The 4fπ level of PO²²⁺ at R = 2 bohr

An electron in ℝ³ has H = −½Δ − 15/r_A − 8/r_B in atomic units, with A and B fixed 2 apart. In ξ = (r_A+r_B)/2 and η = (r_B−r_A)/2, 4fπ has axial angular momentum m = 1, no node in ξ and 2 nodes in η. We enclose the 4fπ eigenvalue E.

Bounds are rounded outwards (lower ones down, upper ones up). Gaps and percentages come from the printed numbers, unless stated otherwise.

At R = 0 the level is the 4f state of charge 23, at −529/32. 2pπ, 3dπ and 4fπ never cross, so at large R they end at −225/8 (n = 2 on A), −25/2 (n = 3 on A) and −8 (n = 2 on B), 4fπ with parabolic numbers n₁ = 0, n₂ = 0.

With E = −(1/2)p², 2r_Ar_B(H−E) splits into
X = −∂(ξ²−1)∂ + 1/(ξ²−1) + p²(ξ²−1) − 46ξ on ξ > 1 and Y = −∂(1−η²)∂ + 1/(1−η²) + p²(1−η²) − 14η on |η| < 1.
Let α be X's lowest eigenvalue, and β Y's third. Both grow with p, and they cancel at the p of 4fπ. So any p and λ with α ≥ λ ≥ −β prove E ≥ −(1/2)p², and the reverse inequalities prove the reverse.

For a lower bound take p = 5.6 and λ = −30.5, and put ν = 46/2p = 115/28 and x = 11.2(ξ−1). Expand in Laguerre functions, f = √x e^(−x/2) Σ cₖLₖ⁽¹⁾(x), whose squared norms go as the binomials C(k+1,1). X is the diagonal 22.4(k+1) − ν(ν−1) − 46, plus D†D with D = x d/dx + x/2 − 87/28, minus 5.6/(x+22.4). D†D is a sum of squares that link neighbouring k. The last term is −1/4 plus more squares, since f²x/(x+22.4) is the minimum of (f−d)² + xd²/22.4 over a second series d with coefficients dₖ. Dropping the squares that reach k ≥ 3 can only lower X + 30.5. It leaves a diagonal tail ≥ 61.0 and this form, exact in the proof and rounded here:
−6.111c₀² + 32.58c₁² + 116.1c₂² + (2.607c₀ + 2c₁)² + 2(1.607c₁ + 3c₂)² + 0.25(c₀ − d₀)² + 0.5(c₁ − d₁)² + 0.75(c₂ − d₂)² + 0.02232(d₀ − d₁)² + 0.06696(d₁ − d₂)².
Gaussian elimination, here and below on the exact form, gives the pivots 0.272 (d₀), 0.706 (c₀), 0.587 (d₁), 3.54 (c₁), 0.809 (d₂), 108 (c₂). Each negative one counts an eigenvalue under λ, and with no negative pivot, α ≥ −30.5.

On series Σ (2l+1)uₗPₗ⁽¹⁾(η) of associated Legendre functions, Y − 30.5 has the form Σ C(l+1,2)[(2l+1)(l²+l−44.5)uₗ² + 14(l+2)(uₗ−uₗ₊₁)² + 31.36(l+2)(l+3)(uₗ−uₗ₊₂)²/(2l+3)]. Dropping the squares that reach l ≥ 9 leaves a tail ≥ 45.5 and this symmetric 8×8 band matrix:
l | diagonal | to l+1 | to l+2 | pivot
1 | −10.24 | −42 | −75.26 | −10.2
2 | −98.7 | −168 | −268.8 | 73.6
3 | −74.54 | −420 | −627.2 | 210
4 | 521.2 | −840 | −1197 | −502
5 | 2571 | −1470 | −2026 | 1315
6 | 7498 | −2352 | −3161 | 10338
7 | 12736 | −3528 | – | 8976
8 | 23519 | – | – | 20480
With 2 negative pivots, β ≥ 30.5 and E ≥ −(1/2)(5.6)² ≥ −15.68.

For an upper bound keep every square, but set the coefficients with k ≥ 3 or l ≥ 9 to zero, which can only raise α and β. At p = 5.55, λ = −30.6 and ν = 460/111, X + 30.6 gives
−6.480c₀² + 31.44c₁² + 113.8c₂² + (2.644c₀ + 2c₁)² + 2(1.644c₁ + 3c₂)² + 3(0.6441c₂)² + 0.25(c₀ − d₀)² + 0.5(c₁ − d₁)² + 0.75(c₂ − d₂)² + 0.02252(d₀ − d₁)² + 0.06757(d₁ − d₂)² + 0.1351d₂²,
which is about −2.4 at (d₀, c₀, d₁, c₁, d₂, c₂) = (4, 6, 0, −1, 0, 0), so α < −30.6. Y − 30.6 gives Σ C(l+1,2)[(2l+1)(l²+l−44.6)uₗ² + 14(l+2)(uₗ−uₗ₊₁)² + 30.8025(l+2)(l+3)(uₗ−uₗ₊₂)²/(2l+3)]:
l | diagonal | to l+1 | to l+2 | pivot
1 | −11.87 | −42 | −73.93 | −11.9
2 | −105.0 | −168 | −264.0 | 43.6
3 | −91.22 | −420 | −616.1 | 168
4 | 486.1 | −840 | −1176 | −1240
5 | 2507 | −1470 | −1990 | 330
6 | 7393 | −2352 | −3105 | 4280
7 | 17224 | −3528 | – | −15772
8 | 34862 | – | – | 39471
With 3 negative pivots, β < 30.6 and E < −15.40.

Keeping N Laguerre and L Legendre terms, and tuning p, gives these bounds on E. The spreads are the distances between the two bounds on α, and on β, at the true p.
N | L | α spread | β spread | lower | upper | gap/(−E) | time
0 | 0 | – | – | −77.6 | none | – | 6 ms
2 | 4 | 0.09 | 15 | −29.4 | −14.4 | 97% | 8 ms
2 | 6 | 0.09 | 0.6 | −15.80 | −15.44 | 2.3% | 8 ms
3 | 8 | 0.0001 | 0.04 | −15.531 | −15.507 | 0.15% | 8 ms
3 | 10 | 0.0001 | 0.0006 | −15.50974 | −15.50936 | 0.0025% | 7 ms
4 | 12 | 3×10⁻⁸ | 4×10⁻⁶ | −15.5093973 | −15.5093954 | 1.2×10⁻⁵% | 9 ms
4 | 14 | 3×10⁻⁸ | 1×10⁻⁸ | −15.509395508 | −15.509395486 | 1.4×10⁻⁷% | 8 ms
The first row, with no squares, solves 4p + 23/p − 529/p² = 48.25. With long cuts but one whole group of squares omitted, the bound is −40.9 without p²(1−η²) (164% too low), −20.8 without 14(1−η) (34% too low), −18.2 without D†D (17% too low) and −15.523 without the differences of the dₖ (0.088% too low).

Uncertified, the eigenfunctions of X and Y for 4fπ have ⟨ξ⟩ = 1.231, ⟨ξ²⟩ = 1.542, ⟨η⟩ = −0.650 and ⟨η²⟩ = 0.557. So ⟨1/r_A⟩ = (1.231 − 0.650)/(1.542 − 0.557) = 0.590, ⟨1/r_B⟩ = (1.231 + 0.650)/(1.542 − 0.557) = 1.91. Their unrounded values give ⟨−½Δ⟩ = 8.64 and, by the virial theorem, dE/dR = 3.4.

Going through the united atom's n = 4 shell, cuts that reach a gap of 0.01% before rounding give:
level | ξ, η nodes | p | N | L | E
4sσ | 3, 0 | 4.4 | 5 | 9 | [−9.5660, −9.5653]
4pσ | 2, 1 | 4.5 | 5 | 10 | [−10.249, −10.247]
4pπ | 2, 0 | 4.4 | 5 | 8 | [−9.8534, −9.8527]
4dσ | 1, 2 | 5.4 | 4 | 9 | [−14.388, −14.387]
4dπ | 1, 1 | 4.7 | 4 | 10 | [−10.841, −10.840]
4dδ | 1, 0 | 4.5 | 4 | 8 | [−10.231, −10.229]
4fσ | 0, 3 | 6.1 | 3 | 12 | [−18.712, −18.710]
4fπ | 0, 2 | 5.6 | 3 | 10 | [−15.510, −15.509]
4fδ | 0, 1 | 4.8 | 3 | 9 | [−11.717, −11.715]
4fφ | 0, 0 | 4.6 | 3 | 8 | [−10.724, −10.723]
This proves 4fσ < 4fπ < 4dσ < 4fδ < 4dπ < 4fφ < 4pσ < 4dδ < 4pπ < 4sσ.